Using the spin of an open shell in a 2-RDM bound: 7 electrons in 6 orbitals of the radical anion of malonaldehyde enol with its C4–O5–H9 angle at 155°

C₃H₄O₂⁻, the radical anion of malonaldehyde enol (SMILES O=C/C=C\O, with its heavy atoms numbered from the left), with its C4–O5–H9 angle set to 155°. Bond lengths in Å: C4–O5 1.41; O5–H9 0.96. We keep 7 electrons in 6 localized ROHF/6-31G orbitals of the doublet, and freeze the other 32. Filled in the mean field: 1 = σ(C4–O5), 2 = σ(O5–H9), 3 = p(O5). Half filled: 4 = p(C2) − p(C4). Empty: 5 = σ*(C4–O5), 6 = σ*(O5–H9).

H = Σ h_pq E_pq + ½ Σ (pq|rs)(E_pq E_rs − δ_qr E_ps), where E_pq = a_p†a_q + b_p†b_q, and a and b annihilate up and down electrons. Our bounds are for this finite model, defined by these rounded integrals, with h_pq = h_qp, (pq|rs) = (qp|rs) = (rs|pq) and all others zero. Repulsion integrals under 12 were replaced by their mean field. All energies are in millihartree.
h11 = −4288, h22 = −4122, h33 = −3738, h44 = −1731, h55 = −2688, h66 = −2688, h12 = −343, h15 = 616, h16 = 40, h25 = −66, h26 = −710, h34 = −336, h56 = −74
(11|11) = 823, (11|22) = 534, (11|33) = 652, (11|44) = 346, (11|55) = 683, (11|66) = 469, (22|22) = 823, (22|33) = 628, (22|44) = 245, (22|55) = 441, (22|66) = 709, (33|33) = 723, (33|44) = 286, (33|55) = 527, (33|66) = 538, (44|44) = 366, (44|55) = 394, (44|66) = 221, (55|55) = 686, (55|66) = 389, (66|66) = 693
(12|12) = 28, (13|13) = 84, (15|15) = 161, (16|16) = 27, (23|23) = 63, (25|25) = 26, (26|26) = 178, (34|34) = 29, (35|35) = 24, (36|36) = 24, (45|45) = 22, (56|56) = 19
(11|12) = 15, (11|15) = −129, (11|16) = −51, (11|25) = −22, (11|26) = 146, (11|34) = 52, (11|56) = 49, (22|12) = 44, (22|15) = −129, (22|16) = 37, (22|25) = 58, (22|26) = 106, (22|34) = 90, (22|56) = 39, (33|12) = 42, (33|15) = −154, (33|25) = 18, (33|26) = 162, (33|34) = 94, (33|56) = 48, (44|15) = 46, (44|16) = −16, (44|25) = −25, (44|26) = 35, (44|34) = −22, (55|15) = −14, (55|16) = −46, (55|25) = −34, (55|26) = 113, (55|34) = 16, (55|56) = 37, (66|12) = 22, (66|15) = −115, (66|16) = 33, (66|25) = 52, (66|26) = 24, (66|34) = 74, (66|56) = 31
(12|15) = −29, (12|16) = 17, (12|26) = 29, (12|34) = 13, (13|23) = 44, (13|24) = 15, (13|35) = −32, (13|36) = 16, (13|45) = −22, (15|25) = −27, (15|26) = −57, (15|34) = −50, (15|56) = −30, (16|26) = −14, (16|56) = −13, (23|24) = 18, (23|35) = −13, (23|36) = 31, (25|34) = 13, (25|56) = 12, (26|34) = 29, (26|56) = 34

How cheaply can we narrow the window on the energy E of the lowest doublet, and how much comes from its spin alone? The variational 2-RDM (two-electron reduced density matrix) lower bound, or bootstrap, is a semidefinite program. Its unknowns are the one- and two-body moments (expectation values), and it minimizes ⟨H⟩ under conditions that the true state meets. The moments that it finds, the minimizer, need not be those of any state. They can be taken real, and averaged over spin rotations and the changes of orbitals' signs that leave H unchanged. For an open shell, averaging over rotations makes the program smaller but the bound weaker. We start with the sum rules ⟨N⟩ = 7, ⟨E_pq N⟩ = 7⟨E_pq⟩ and ⟨S²⟩ = ¾, and with ⟨O†O⟩ ≥ 0 for every O that removes two electrons (the P condition), adds two (Q) or moves one (G). Our plan from the start is to take the state with Sz = S in place of the average over rotations. In the first step we compare that with some cheap conditions, and then we set a target for the gap. At each later step we try further conditions, going on to larger ones, up to a limit, if none gains much. We shortlist them by their results, and from that list keep the cheapest that meets the target, or else the cheapest that gains at least half as much as the best.

For orbital 1, say, α1 = a1†a1, β1 = b1†b1, α1′ = 1 − α1, n1 = E11, m1 = 2 − n1, q1 = n1 − 1, S1 is its spin, and s1 and d1 project on single and double occupation. A configuration lists the number of electrons in each orbital. The upper bound comes from a trial state, here the lowest doublet eigenvector, at −15063.604. Its main configurations, with their weights rounded down, are 222100 98.1%, 202102 0.68%, 022120 0.45%, 121210 0.17%, 112111 0.12%, 221200 0.11%. Numbers are computed in floating point unless they are called proved. Proved bounds are rounded outwards. Unproved energies and gains can be off by 1 in their last digit, as we round them so that they add up. Working uses the printed numbers, an expectation value given without working uses the unrounded moments, and a 0 may be a small number rounded.

Step 1. P, Q and G give −15066.496, which leaves a gap of 2.892. We show a few of the moments, rounded, in units of 10⁻⁴. We mostly pick ones that differ a lot from the trial state's, or that a test below depends on.
moment | meaning | trial state | minimizer
d5 | σ*(C4–O5) doubly occupied | 55 | 65
n5n6 | electrons in σ*(C4–O5) times electrons in σ*(O5–H9) | 16 | 150
S2·S4 | spin correlation of σ(O5–H9) and orbital 4 | 0 | 15
S3·S4 | spin correlation of p(O5) and orbital 4 | 0 | −29
S4·S5 | spin correlation of orbital 4 and σ*(C4–O5) | 0 | 25
E65² | a pair from σ*(C4–O5) to σ*(O5–H9) | 43 | 73
E51E43 | electrons from σ(C4–O5) to σ*(C4–O5) and from p(O5) to orbital 4 | 592 | 701
Against the trial state, the minimizer changes the terms of H that move no electrons by +4.03. Among the others, it saves most on moving two electrons from σ(C4–O5) and p(O5) to orbital 4 and σ*(C4–O5) (−1.09), then a pair from σ(C4–O5) to σ*(C4–O5) (−1.06), then two electrons from σ(O5–H9) and p(O5) to orbital 4 and σ*(C4–O5) (−0.94).

In this step we search separately for inequalities that involve the total spin, and reserve up to two numbered tests for them, even if other kinds of test promise more. To find the other numbered tests, we scan thousands of simple inequalities and equations at the minimizer, and pick a few that it breaks, favouring short ones with a large estimated gain.

(1) Let T = S3 + S4, the spin of p(O5) and orbital 4, and R = S − T. They must couple to spin ½, so T·S = ½(S² + T² − R²) is 0 if T² = 0, and otherwise has these ranges: T² = ¾, −¼ to ¾; T² = 2, −½ to 1. So T² − T·S ≥ 0.
⟨T·R⟩ = ⟨S1·S3 + S2·S3 + S3·S5 + S3·S6 + S1·S4 + S2·S4 + S4·S5 + S4·S6⟩ = 0 + (−1) + 1 + 1 + (−3) + 15 + 25 + (−10) = 28
With T·S = T² + T·R, ⟨T² − T·S⟩ = ⟨−T·R⟩ = −28, which is impossible. The trial state gives 0.

Erdahl's T2 condition is ⟨O†O + OO†⟩ ≥ 0 for any sum O of products of a creator followed by two annihilators. The three-body terms cancel.
(2) This tests the amplitude for moving a pair from σ*(C4–O5) to σ*(O5–H9) with the T2 operators u = b5†a2a6 and v = b6†a2a5, writing (u,v) for ⟨u†v + vu†⟩.
(u,u) = ⟨α2β5′α6 + α2′β5α6′⟩ = ⟨α6 + α2′β5 − α2′α6 − β5α6⟩ = 99 + 21 − 87 − 37 = −4, which is already impossible
(v,v) = ⟨α2α5β6′ + α2′α5′β6⟩ = ⟨α5 − α2′α5 + α2′β6 − α5β6⟩ = 90 − 25 + 80 − 37 = 108
(u,v) = ⟨−a6†b6†b5a5⟩ = −37
For O = 3u + v, (O,O) = 9(−4) + 108 + 6(−37) = −150, which is impossible. The trial state gives 82.

(3) The spin of orbital 4 can couple to σ*(C4–O5) only while that holds one electron, and S4·S5 is −¾ in a singlet and ¼ in a triplet. So S4·S5 ≤ ¼ s5.
⟨¼ s5 − S4·S5⟩ = ¼(51) − 25 = −12.25, which is impossible. The trial state gives 8.6. Mixing in 12.25/20.85 ≈ 59% of the trial state would repair it, so alone it can close at most that much of the gap.

T1 is like T2, but for products of three annihilators. T2′ extends T2 by letting each of its two squares add its own single annihilators, on any of the same orbitals, to O. Braces limit O to some orbitals. Three sets in braces give the orbitals for each of O's three factors. Doublet or quartet limits O to that spin.
A condition's cost is its number of Lagrange multipliers: one for an equation or inequality, and r(r + 1)/2 for each spin block with r rows, which makes 2034 for P, Q and G. Its least eigenvalue is that of its matrix at the current minimizer, in the moments' units, with a row for each distinct product of operators. Its gain is the rise in the bound when we add it and solve again.
Instead of averaging over rotations, we can take the member |ψ⟩ of the multiplet with Sz = S. Its up and down moments are then separate unknowns, the sum rules say that N↑ − 4, N↓ − 3 and S₊ = Σ a_p†b_p annihilate it, and each block has one change in Sz instead of one spin.
To search for good orbitals for a type of condition, we estimate the gains of many choices, solve with up to three of the most promising, and list the best. Other candidates may just take the orbitals of a numbered test. In all we solve with 14 conditions, and list 11.
condition | cost | least eigenvalue | gain
(1) alone | 1 | – | 0.177
(3) alone | 1 | – | 0.026
(2) with any coefficients | 3 | −15 | 0.245
(1) for every choice of orbitals | 15 | – | 0.178
(3) for every choice of orbitals | 30 | – | 0.029
T2 on {5,6}†{2}{5,6} | 46 | −16 | 0.298
quartet T1 | 210 | −14 | 0.604
T1 on {5,6}{1,2,6}{1,3,5,6} | 423 | −16 | 0.924
T2′ on {2,5,6} | 606 | −27 | 0.496
T2 on {1,5,6}†{1,2}{2,5,6} | 681 | −21 | 0.646
P, Q and G for Sz = S | 5772 | – | 1.719
Taking Sz = S gains most in this table, but we put a low cap on the others' cost. Adding all of T1 instead would gain 2.058 at a cost of 2695. As planned, we take Sz = S from now on, and the gap falls to 1.173. We set a target of 0.3.

Step 2. The unit is now 10⁻⁵.
moment | meaning | trial state | minimizer
m2n5 | holes in σ(O5–H9) times electrons in σ*(C4–O5) | 346 | 579
n5n6 | electrons in σ*(C4–O5) times electrons in σ*(O5–H9) | 159 | 714
α4 − β4 | spin density of orbital 4 | 99636 | 99382
α5 − β5 | spin density of σ*(C4–O5) | 6 | 81
E51² | a pair from σ(C4–O5) to σ*(C4–O5) | −13501 | −13791

The negative eigenvalues of the whole T1 matrix, over spin orbitals, add up to −2699 in those units, with most weight on products of the orbitals 236 (11%), 445 (9%), 126 (8%) and 125 (6%). Those of T2 add up to −12899, led by 5†26 (5%), 6†15 (4%), 6†26 (2%) and 4†26 (2%).

(4) X = β1′ + β2′ − β5 takes integer values, so X(X − 1) ≥ 0.
⟨½X(X − 1)⟩ = ⟨β5 + β1′β2′ − β1′β5 − β2′β5⟩ = 760 + 54 − 690 − 160 = −36, which is impossible. The trial state gives 17.5. So alone it can close at most 36/53.5 ≈ 67% of the gap.

(5) In a doublet, the spins of p(O5) and orbital 4 are correlated equally along every axis, since 3 S3z S4z − S3·S4 has spin 2, which can't couple ½ to ½.
⟨3 S3z S4z − S3·S4⟩ = ⟨−½ α3′α4 + ½ β3′α4 + ½ α3′β4 + a3†b4†b3a4 − ½ β3′β4⟩ = −½(87) + ½(384) + ½(19) + 44 − ½(470) = −33, which is impossible.

We can ask that a few orbitals have a positive reduced density matrix, with only the electron numbers and spins that the other orbitals can complete. Its higher moments are new unknowns, shared with any other condition on those orbitals. Spin-resolved P, Q and G count only the part of O|ψ⟩ whose spin equals its Sz = M ≥ 0. With O′ = [S₊, O] and O″ = [S₊, O′], its squared norm is ⟨O†O⟩ − ⟨O′†O′⟩/(2M + 2) + ⟨O″†O″⟩/(2(2M + 2)(2M + 3)). The quadrupole sum rules say that all two-body operators of spin 2 have zero expectation in a doublet.
We solve with 16 conditions, and list 11.
condition | cost | least eigenvalue | gain
(4) alone | 1 | – | 0.010
T1 on {4,5,6} | 92 | −67 | 0.026
T2 on {3,4} | 116 | −6.8 | 0.000
quadrupole sum rules | 120 | – | 0.113
density matrix of {2,5,6} | 218 | – | 0.222
density matrix of {1,2,5} | 218 | – | 0.092
T1 on {2}{1,5,6}{2,5,6} | 222 | −93 | 0.144
T2 on {5,6}†{1,2}{5,6} | 672 | −86 | 0.130
spin-resolved Q | 786 | −18 | 0.015
spin-resolved P | 786 | −5.4 | 0.010
spin-resolved G | 3294 | −24 | 0.062
We keep the quadrupole sum rules, and the gap falls to 1.060.

Step 3.
moment | meaning | trial state | minimizer
m3q4 | holes in p(O5) times excess electrons in orbital 4 | 364 | 392
n5n6 | electrons in σ*(C4–O5) times electrons in σ*(O5–H9) | 159 | 669
α3 − β3 | spin density of p(O5) | 363 | 425
α4 − β4 | spin density of orbital 4 | 99636 | 99442
E51² | a pair from σ(C4–O5) to σ*(C4–O5) | −13501 | −13786

The negative eigenvalues of T1 add up to −2375, led by 236 (10%), 445 (7%), 126 (7%) and 125 (7%). Those of T2 add up to −11394, led by 5†26 (5%), 6†15 (4%), 2†36 (3%) and 6†26 (3%).

(6) X = α4 + β4 − β3′ takes integer values, so X(X − 1) ≥ 0.
⟨½X(X − 1)⟩ = ⟨β3′ − β3′α4 − β3′β4 + α4β4⟩ = 512 − 434 − 452 + 355 = −19, which is impossible. The trial state gives 0.4.

We solve with 14 conditions, and list 10.
condition | cost | least eigenvalue | gain
(6) alone | 1 | – | 0.006
(6) for every choice of orbitals | 30 | – | 0.006
T2 on {1,2} | 116 | 110 | 0.000
T2 on {5,6}†{1}{5,6} | 176 | −47 | 0.019
density matrix of {2,5,6} | 218 | – | 0.209
T1 on {1,2,5,6} | 620 | −92 | 0.296
T1 on {2}{1,3,5,6}{1,2,3,5,6} | 744 | −66 | 0.235
spin-resolved P | 786 | −2.6 | 0.007
spin-resolved Q | 786 | −6.9 | 0.008
spin-resolved G | 3294 | −17 | 0.054
We keep the density matrix of {2,5,6}, and the gap falls to 0.851.

Step 4. The unit is now 10⁻⁴.
moment | meaning | trial state | minimizer
m3n6 | holes in p(O5) times electrons in σ*(O5–H9) | 13 | 45
n5n6 | electrons in σ*(C4–O5) times electrons in σ*(O5–H9) | 16 | 41
α3 − β3 | spin density of p(O5) | 36 | 41
α4 − β4 | spin density of orbital 4 | 9964 | 9952
E51² | a pair from σ(C4–O5) to σ*(C4–O5) | −1350 | −1388
Against the trial state, the minimizer changes the terms of H that move no electrons by +1.63. Among the others, it saves most on moving a pair from σ(C4–O5) to σ*(C4–O5) (−0.61), then a pair from p(O5) to σ*(O5–H9) (−0.28), then a pair from σ(O5–H9) to σ*(O5–H9) (−0.26).

The negative eigenvalues of T1 add up to −149, led by 236 (12%), 145 (8%), 445 (7%) and 356 (6%). Those of T2 add up to −660, led by 6†15 (4%), 1†36 (3%), 3†15 (3%) and 5†26 (3%).

We solve with 16 conditions, and list 10.
condition | cost | least eigenvalue | gain
T2 on {1,2} | 116 | 10 | 0.000
T1 on {3}{1,2}{5,6} | 176 | −3.3 | 0.054
density matrix of {1,2,5} | 218 | – | 0.051
T2 on {1,2,5,6}†{4}{3,4} | 292 | −4.7 | 0.021
T1 on {1,2,5,6} | 620 | −5.4 | 0.152
spin-resolved P | 786 | −0.31 | 0.004
spin-resolved Q | 786 | −0.35 | 0.006
T2′ on {1,2,6}†{2,5}{1,2,5} | 1812 | −1.6 | 0.034
T1 on {5,6}{1,2,3,5}{1,2,3,6} | 1812 | −6.7 | 0.264
spin-resolved G | 3294 | −0.76 | 0.028
We keep T1 on {1,2,5,6}, and the gap falls to 0.699.

Step 5.
moment | meaning | trial state | minimizer
m3 | holes in p(O5) | 44 | 55
m3n6 | holes in p(O5) times electrons in σ*(O5–H9) | 13 | 39
α3 − β3 | spin density of p(O5) | 36 | 39
α4 − β4 | spin density of orbital 4 | 9964 | 9955
E51² | a pair from σ(C4–O5) to σ*(C4–O5) | −1350 | −1381

The negative eigenvalues of T1 add up to −104, led by 236 (15%), 145 (9%), 356 (8%) and 445 (7%). Those of T2 add up to −475, led by 1†36 (4%), 3†15 (3%), 3†12 (3%) and 2†35 (3%).

We solve with 17 conditions, and list 11.
condition | cost | least eigenvalue | gain
density matrix of {1,2,6} | 218 | – | 0.044
T1 on {1,2,3,6} | 620 | −1.3 | 0.029
spin-resolved P | 786 | −0.26 | 0.003
spin-resolved Q | 786 | −0.42 | 0.005
density matrices of {1,2,5}, {1,2,6}, {3,4,5} and {3,4,6} | 872 | – | 0.074
T2 on {1,2,6} | 1422 | −0.74 | 0.004
T1 on {3,4}{1,2,5}{1,5,6} | 1796 | −5.3 | 0.164
T1 on {5,6}{1,2,3,5}{1,2,3,6} | 1812 | −3.8 | 0.144
T1 on {1,2,3,5,6} | 2660 | −4.3 | 0.275
T2′ on {1,3,4,5}†{3,4}{3,4,5} | 2912 | −2.2 | 0.022
spin-resolved G | 3294 | −0.58 | 0.023
We keep T1 on {3,4}{1,2,5}{1,5,6}, and the gap falls to 0.535.

Step 6.
moment | meaning | trial state | minimizer
m3n6 | holes in p(O5) times electrons in σ*(O5–H9) | 13 | 25
n5n6 | electrons in σ*(C4–O5) times electrons in σ*(O5–H9) | 16 | 30
α4 − β4 | spin density of orbital 4 | 9964 | 9957
α6 − β6 | spin density of σ*(O5–H9) | 0 | 3
E51² | a pair from σ(C4–O5) to σ*(C4–O5) | −1350 | −1371

The negative eigenvalues of T1 add up to −35, led by 455 (9%), 266 (8%), 366 (7%) and 115 (7%). Those of T2 add up to −216, led by 1†36 (3%), 6†15 (3%), 3†15 (3%) and 5†26 (3%).

We solve with 12 conditions, and list 9.
condition | cost | least eigenvalue | gain
density matrix of {1,2,6} | 218 | – | 0.024
spin-resolved P | 786 | −0.14 | 0.001
spin-resolved Q | 786 | −0.20 | 0.003
T2 on {3,4,5} | 1422 | −1.2 | 0.003
T2 on {1,2,5}†{1,2}{5,6} | 1488 | −0.75 | 0.010
T1 on {1,2,3,5,6} | 2660 | −2.2 | 0.168
spin-resolved G | 3294 | −0.31 | 0.011
T2 on {1,2,5,6} | 8432 | −3.0 | 0.182
all of T1 | 8610 | −3.8 | 0.284
We keep all of T1, and the gap falls to 0.251.

That meets the target. All three spin-resolved conditions and the quadrupole sum rules, in place of our additions, would leave 0.995. Leaving out each addition in turn would lose 0.006, 0.001, 0.000, 0.000 and 0.284. So T1 on {3,4}{1,2,5}{1,5,6}, the costliest that the target can spare, could now be dropped, which would save 1796 and leave a gap of 0.251. For comparison, P, Q and G for Sz = S would leave 0.258 with all of T1 at a cost of 8610, or 0.015 with all of T2′ at a cost of 109632.

For the conditions that we kept, the Lagrange multipliers write H as a constant plus terms with nonnegative expectation values (a sum-of-squares certificate, too long to print). Rounding them and the trial state, checking in exact arithmetic and rounding the result outwards proves −15063.855 ≤ E ≤ −15063.604.
Evaluating the certificate in the trial state shows where the remaining gap is, rounded so as to add up: 0.003 in P, 0.016 in Q, 0.170 in G, 0.002 in the density matrix of {2,5,6} and 0.060 in all of T1. The other conditions have under 0.001 each.